Ising model on the A15 lattice, with J₁, J₂, J₃, J₄, J₆ and J₇

The infinite A15 lattice has sites (0,0,0), (2,2,2) of type A and (0,2,−1), (2,−1,0), (2,1,0), (0,2,1), (−1,0,2), (1,0,2) of type B, repeated with periods (4,0,0), (0,4,0) and (0,0,4), with metric R² = x² + y² + z². Each site has a spin σ = ±1, and H = Σ J σᵢσⱼ, counting each pair once, with couplings labelled by symmetry class.

class | R² | example | pairs per site
1 | 4 | (2,−1,0) to (2,1,0), B–B | 3/4
2 | 5 | (0,0,0) to (2,1,0), A–B | 3
3 | 6 | (2,1,0) to (0,2,1), B–B | 3
4 | 12 | (0,0,0) to (2,2,2), A–A | 1
6 | 14 | (−2,1,0) to (1,0,2), B–B | 6
7 | 16 | (−2,1,0) to (2,1,0), B–B, no site at its midpoint | 3/2

Bound the ground-state energy per site, E₀, for (J₁, J₂, J₃, J₄, J₆, J₇) = (5, −2, 3, 1, 1, 2), (10, 6, 3, 3, −5, 5), (20, 14, 12, 7, −3, −6) and (4, 2, −2, 1, 1, −1).

With spatial averages C = ⟨σᵢσⱼ⟩, the energy per site is E = (3/4)J₁C₁ + 3J₂C₂ + 3J₃C₃ + J₄C₄ + 6J₆C₆ + (3/2)J₇C₇. An inequality that holds in every state of a small cluster can be averaged over all the cluster's symmetry images. That makes it a linear constraint on these moments in any configuration, periodic or not. Below, a, b, c, … are the values on a cluster's sites, in order, and brackets give the classes of their pairs. Each step adds a constraint that the last optimum violates, and minimizes E again. The steps were picked from a wider search, with the final certificate known.

For (5, −2, 3, 1, 1, 2), E = (15/4)C₁ − 6C₂ + 9C₃ + C₄ + 6C₆ + 3C₇. Term by term, E ≥ −115/4 at the moments (C₁, C₂, C₃, C₄, C₆, C₇) = (−1, 1, −1, −1, −1, −1).
On the triangle a (2,−1,0), b (2,1,0), c (1,0,2) [ab in class 1; ac, bc in 3], ⟨(a+b+c)²⟩ = 3 + 2C₁ + 4C₃ ≥ 1, as the sum is odd, so L₁ = 1 + C₁ + 2C₃ ≥ 0. It was −2 at the last optimum; now linear programming gives E ≥ −85/4 at (1, 1, −1, −1, −1, −1).
On the triangle a (0,0,0), b (−2,1,0), c (2,1,0) [ab, ac in 2; bc in 7], (b+c−a)² ≥ 1 gives L₂ = 1 − 2C₂ + C₇ ≥ 0. It was −2; now E ≥ −61/4 at (1, 1, −1, −1, −1, 1).
On (0,2,−1), (−2,−1,0), (1,0,2) [all pairs in class 6], (a+b+c)² ≥ 1 gives L₃ = 1 + 3C₆ ≥ 0. It was −2; now E ≥ −45/4 at (1, 1, −1, −1, −1/3, 1).
On (0,0,0), (2,1,0), (2,2,2) [ab, bc in 2; ac in 4], (a−b+c)² ≥ 1 gives L₄ = 1 − 2C₂ + C₄ ≥ 0. It was −2, but (1, 0, −1, −1, −1/3, −1) still reaches −45/4.
On (−2,1,0), (2,1,0), (0,2,1) [ac, bc in 3; ab in 7], (a+b+c)² ≥ 1 gives L₅ = 1 + 2C₃ + C₇ ≥ 0. It was −2; now E ≥ −39/4 at (−1, 0, 0, −1, −1/3, −1).
On (−2,1,0), (2,1,0), (0,2,3) [ac, bc in 6; ab in 7], (a+b+c)² ≥ 1 gives L₆ = 1 + 2C₆ + C₇ ≥ 0. It was −2/3; now E ≥ −115/12 at (−1/3, 1/3, −1/3, −1/3, −1/3, −1/3).
On a (2,−1,0), b (2,1,0), c (0,2,1), d (1,0,2), e (3,0,2) [ab, de in 1; ad, ae, bc, bd, be, cd in 3; ac, ce in 6], ⟨(a+b+c+d+e)²⟩ = 5 + 4C₁ + 12C₃ + 4C₆ ≥ 1, so L₇ = 1 + C₁ + 3C₃ + C₆ ≥ 0. It was −2/3; now E ≥ −97/12 at (−1, 1/3, 1/9, −1/3, −1/3, −1/3).
On (2,−1,0), (0,0,0), (2,1,0) [ac in 1; ab, bc in 2], (a−b+c)² ≥ 1 gives L₈ = 1 + C₁ − 2C₂ ≥ 0. It was −2/3; now E ≥ −31/4 at (−1, 0, 0, −1, 0, −1).
The certificate is E + 31/4 = (3/2)L₂ + L₄ + (3/2)L₆ + 3L₇ + (1/2)L₈ + (1/4)(1 + C₁), in which no term is negative. From above, a search of periodic cells suggests σ = −1 only at (−1,0,−2), (3,0,−2), (2,2,−2), (0,−2,−1), (−2,−1,0), (2,1,0), (−2,3,0), (2,5,0), (0,2,1), (2,−2,2), (1,0,2), (5,0,2), (−2,2,2), (2,2,2), (0,−2,3), (0,2,5), with periods (4,4,4), (4,−4,4), (−4,4,4) (32-site cell). Per cell 24 of 24, 48 of 96, 48 of 96, 32 of 32, 96 of 192 and 48 of 48 pairs are antiparallel, which matches the optimum, so E₀ = −31/4.
Relative to the ordering energy (a uniformly random configuration’s energy minus this one’s), 31/4, the gap went 271%, 174%, 97%, 45%, 45%, 26%, 24%, 4.3%, 0, and dropping one constraint reopens it to 8.6% (L₂), 6.5% (L₄), 13% (L₆), 24% (L₇) or 4.3% (L₈). For general couplings the multipliers are (J₃ − 6J₆ + 3J₇)/2 on L₂, J₄ on L₄, (6J₆ − J₃)/2 on L₆, J₃ on L₇, (6J₆ − 3J₂ − J₃ − 2J₄ − 3J₇)/2 on L₈ and (3J₁ + 6J₂ − 2J₃ + 4J₄ − 12J₆ + 6J₇)/4 on (1 + C₁). Varying J₆ alone, the proof holds for 5/6 ≤ J₆ ≤ 13/12.

For (10, 6, 3, 3, −5, 5), E = (15/2)C₁ + 18C₂ + 9C₃ + 3C₄ − 30C₆ + (15/2)C₇. With L₁ to L₈, E ≥ −66 at (−1, −1, 0, −1, 1, −1).
On (2,1,0), (0,−2,1), (3,0,2) [ac in 3; ab, bc in 6], (a−b+c)² ≥ 1 gives L₉ = 1 + C₃ − 2C₆ ≥ 0. It was −1; now E ≥ −57 at (−1, −1, 1, −1, 1, −1).
On the sites of L₂, (a+b+c)² ≥ 1 gives L₁₀ = 1 + 2C₂ + C₇ ≥ 0. It was −2; now E ≥ −42 at (−1, −1, 1, −1, 1, 1).
On (2,−1,0), (2,1,0), (−1,0,2) [ab in 1; ac, bc in 6], (a+b−c)² ≥ 1 gives L₁₁ = 1 + C₁ − 2C₆ ≥ 0. It was −2; now E ≥ −29 at (−1/3, −1, −1/3, −1, 1/3, 1).
On the sites of L₄, (a+b+c)² ≥ 1 gives L₁₂ = 1 + 2C₂ + C₄ ≥ 0. It was −2; now E ≥ −51/2 at (0, 0, 0, −1, 1/2, −1).
On the sites of L₆, (a+b−c)² ≥ 1 gives L₁₃ = 1 − 2C₆ + C₇ ≥ 0. It was −1; now E ≥ −25 at (−1/3, −1/3, −1/3, −1/3, 1/3, −1/3).
On a (0,0,0), b (2,1,0), c (0,2,1), d (1,0,2), e (2,2,2) [ab, ac, ad, be, ce, de in 2; bc, bd, cd in 3; ae in 4], ⟨(a+b+c+d+e)²⟩ = 5 + 12C₂ + 6C₃ + 2C₄ ≥ 1, so L₁₄ = 2 + 6C₂ + 3C₃ + C₄ ≥ 0. It was −4/3; now E ≥ −21 at (−5/7, −1/7, −1/7, −5/7, 1/7, −5/7).
The certificate is E + 21 = (15/2)L₁₁ + (15/2)L₁₃ + 3L₁₄. Take σ = −1 on type A and σ = +1 on type B. Per cell 0 of 6, 24 of 24, 0 of 24, 0 of 8, 0 of 48 and 0 of 12 pairs are antiparallel, and the moments are (1, −1, 1, 1, 1, 1), so E₀ = −21.
Relative to the ordering energy, 21, the gap went 214%, 171%, 100%, 38%, 21%, 19%, 0, and dropping one constraint reopens it to 71% (L₁₁), 21% (L₁₃) or 19% (L₁₄).

For (20, 14, 12, 7, −3, −6), E = 15C₁ + 42C₂ + 36C₃ + 7C₄ − 18C₆ − 9C₇. With L₁ to L₁₄, E ≥ −39 at (−1/3, −1/3, −1/3, 1, 1/3, 1).
On (−2,1,0), (2,1,0), (1,0,2) [bc in 3; ac in 6; ab in 7], (b+c−a)² ≥ 1 gives L₁₅ = 1 + C₃ − C₆ − C₇ ≥ 0. It was −2/3; now E ≥ −38 at (−1, −1/2, 0, 1, 0, 1).
On the sites of L₈, (a+b+c)² ≥ 1 gives L₁₆ = 1 + C₁ + 2C₂ ≥ 0. It was −1; now E ≥ −251/7 at (−5/7, −1/7, −1/7, −5/7, 1/7, 5/7).
On (0,0,0), (4,0,0), (1,0,2) [ac in 2; bc in a further class 5, with R² = 13; ab in a further class 7′, with R² = 16], (a−b+c)² ≥ 1 gives 1 + C₂ − C₅ − C₇′ ≥ 0. On a (2,−1,0), b (0,0,0), c (2,1,0), d (1,0,2), e (3,0,2) [ac, de in 1; ab, bc, bd in 2; ad, ae, cd, ce in 3; be in 5], ⟨(a+b+c+d+e)²⟩ = 5 + 4C₁ + 6C₂ + 8C₃ + 2C₅ ≥ 1, so 2 + 2C₁ + 3C₂ + 4C₃ + C₅ ≥ 0. On a (2,2,−2), b (0,0,0), c (4,0,0), d (2,1,0), e (2,2,2) [ad, bd, cd, de in 2; ab, ac, be, ce in 4; ae, bc in 7′], ⟨(a+b+c+d+e)²⟩ = 5 + 8C₂ + 8C₄ + 4C₇′ ≥ 1, so 1 + 2C₂ + 2C₄ + C₇′ ≥ 0. Adding these three cancels C₅ and C₇′ and leaves 4 + 2C₁ + 6C₂ + 4C₃ + 2C₄ ≥ 0, or L₁₇ = 2 + C₁ + 3C₂ + 2C₃ + C₄ ≥ 0. It was −1/7; now E ≥ −71/2 at (−2/3, −1/6, −1/6, −1/2, 1/6, 2/3).
The certificate is E + 71/2 = (17/4)L₁ + (9/2)L₁₁ + (9/2)L₁₄ + 9L₁₅ + (15/4)L₁₆ + (5/2)L₁₇. Take σ = −1 only at (1,0,−6), (0,2,−5), (1,0,−2), (2,2,−2), (2,−1,0), (0,0,0), (2,3,0), (0,2,1), (0,6,1), (2,−6,2), (1,0,2), (0,−2,3), (0,0,4), (2,1,4), (1,0,6), (2,1,8), with periods (4,0,0), (0,4,4), (0,8,−8) (32-site cell). Per cell 20 of 24, 56 of 96, 56 of 96, 24 of 32, 80 of 192 and 8 of 48 pairs are antiparallel, which matches the optimum, so E₀ = −71/2.
Relative to the ordering energy, 71/2, the gap went 9.9%, 7.0%, 1.0%, 0, and dropping one constraint reopens it to 6.3% (L₁₁), 21% (L₁₄), 9.9% (L₁₅), 7.0% (L₁₆) or 1.0% (L₁₇). Dropping just L₁ costs nothing. As C₃ = −1/6 + (5/12)L₁ + (1/6)L₁₄ − (1/4)L₁₆ − (1/6)L₁₇, any configuration within ε of E₀ has −1/6 − (1/15)ε ≤ C₃ ≤ −1/6 + (5/51)ε.

For (4, 2, −2, 1, 1, −1), E = 3C₁ + 6C₂ − 6C₃ + C₄ + 6C₆ − (3/2)C₇. With L₁ to L₁₇, E ≥ −27/2 at (−1, 0, 1, −1, −1/3, 1).
On a (2,−1,0), b (0,0,0), c (2,1,0), d (1,0,2), e (3,0,2) [ac, de in 1; ab, bc, bd in 2; ad, ae, cd, ce in 3; be in 5], ⟨(a+b+c−d−e)²⟩ = 5 + 4C₁ + 2C₂ − 8C₃ − 2C₅ ≥ 1, so 2 + 2C₁ + C₂ − 4C₃ − C₅ ≥ 0. On a (2,−1,0), b (0,0,0), c (2,1,0), d (−1,0,2), e (2,2,2) [ac in 1; ab, bc, bd, ce in 2; be in 4; ae, de in 5; ad, cd in 6], ⟨(a+b+c+d+e)²⟩ = 5 + 2C₁ + 8C₂ + 2C₄ + 4C₆ + 4C₅ ≥ 1, so 2 + C₁ + 4C₂ + C₄ + 2C₆ + 2C₅ ≥ 0. Adding these two with weights 2 and 1 cancels C₅ and leaves L₁₈ = 6 + 5C₁ + 6C₂ − 8C₃ + C₄ + 2C₆ ≥ 0. It was −26/3; now E ≥ −205/22 at (1, −29/33, 25/33, 1, −1/3, 1).
On a (−2,−1,0), b (2,−1,0), c (0,0,0), d (−2,1,0), e (2,1,0), f (0,−2,1), g (0,2,1), k (−1,0,2), l (1,0,2), add these lines, whose means follow the arrows:
  ad + be → 2C₁
  ac + bc + cd + ce → 4C₂
  −(af + ak + bf + bl + dg + dk + eg + el + fk + fl + gk + gl) → −12C₃
  ag + al + bg + bk + df + dl + ef + ek → 8C₆
  −2fg → −2C₇
Over 2⁹ states the least sum is −8, so L₁₉ = 4 + C₁ + 2C₂ − 6C₃ + 4C₆ − C₇ ≥ 0. It was −40/11; now E ≥ −413/54 at (−13/27, −7/27, 1/9, −13/27, −1/3, 1).
On a (−1,0,−2), b (1,0,−2), c (0,2,−1), d (−2,−1,0), e (2,−1,0), f (0,0,0), g (−2,1,0), k (2,1,0), l (0,−2,1), m (0,2,1), o (−1,0,2), p (1,0,2), add:
  ab + cm + dg + ek + op → 5C₁
  af + bf + cf + df + ef + fg + fk + fl + fo + fp → 10C₂
  −(gm + km + mo + mp) → −4C₃
  ae + ak + al + am + bd + bg + bl + bm + cd + ce + co + cp + dm + dp + em + eo + gl + gp + kl + ko → 20C₆
  −lm → −C₇
Over 2¹² states the least sum is −10, so L₂₀ = 10 + 5C₁ + 10C₂ − 4C₃ + 20C₆ − C₇ ≥ 0. It was −28/9; now E ≥ −553/78 at (−61/117, 0, 3/13, −1, −32/117, 1).
On a (−1,0,−2), b (1,0,−2), c (0,−2,−1), d (0,2,−1), e (−2,−1,0), f (2,−1,0), g (0,0,0), k (−2,1,0), l (2,1,0), m (0,−2,1), o (0,2,1), p (−1,0,2), r (1,0,2), add:
  ab + cm + do + ek + fl + pr → 6C₁
  ag + bg + cg + dg + eg + fg + gk + gl + gm + go + gp + gr → 12C₂
  −(ac + ad + ae + ak + bc + bd + bf + bl + ce + cf + dk + dl + em + ep + fm + fr + ko + kp + lo + lr + mp + mr + op + or) → −24C₃
  af + al + am + ao + be + bk + bm + bo + ck + cl + cp + cr + de + df + dp + dr + eo + er + fo + fp + km + kr + lm + lp → 24C₆
  −2(ap + br + cd + ef + kl + mo) → −12C₇
Over 2¹³ states the least sum is −22, so L₂₁ = 11 + 3C₁ + 6C₂ − 12C₃ + 12C₆ − 6C₇ ≥ 0. It was −34/13; now E ≥ −13/2 at (−1/3, 0, 1/3, −1, −1/3, 1/3).
The certificate is E + 13/2 = (2/3)L₁₂ + (1/3)L₁₈ + (1/51)L₁₉ + (13/102)L₂₀ + (23/102)L₂₁. Take σ = −1 only at (3,0,−2), (0,2,−1), (0,0,0), (2,1,0), (2,3,0), (0,2,1), (3,0,2), (0,0,4), with periods (4,0,0), (0,4,4), (0,4,−4) (16-site cell). Per cell 8 of 12, 24 of 48, 16 of 48, 16 of 16, 64 of 96 and 8 of 24 pairs are antiparallel, which matches the optimum, so E₀ = −13/2.
Relative to the ordering energy, 13/2, the gap went 108%, 43%, 18%, 9.1%, 0, and dropping one constraint reopens it to 6.8% (L₁₂), 15% (L₁₈), 0.41% (L₁₉), 5.5% (L₂₀) or 9.1% (L₂₁). The simpler choice of σ = −1 only where x − y − z ≡ 0, 3 mod 4 (8-site cell) has moments (−1, 0, 0, −1, 0, 1), so the certificate's nonzero terms are L₁₉ = 2, L₂₀ = 4 and L₂₁ = 2, and it lies (1/51)·2 + (13/102)·4 + (23/102)·2 = 1 above the lower bound.

The searches whose results were kept took 3 s.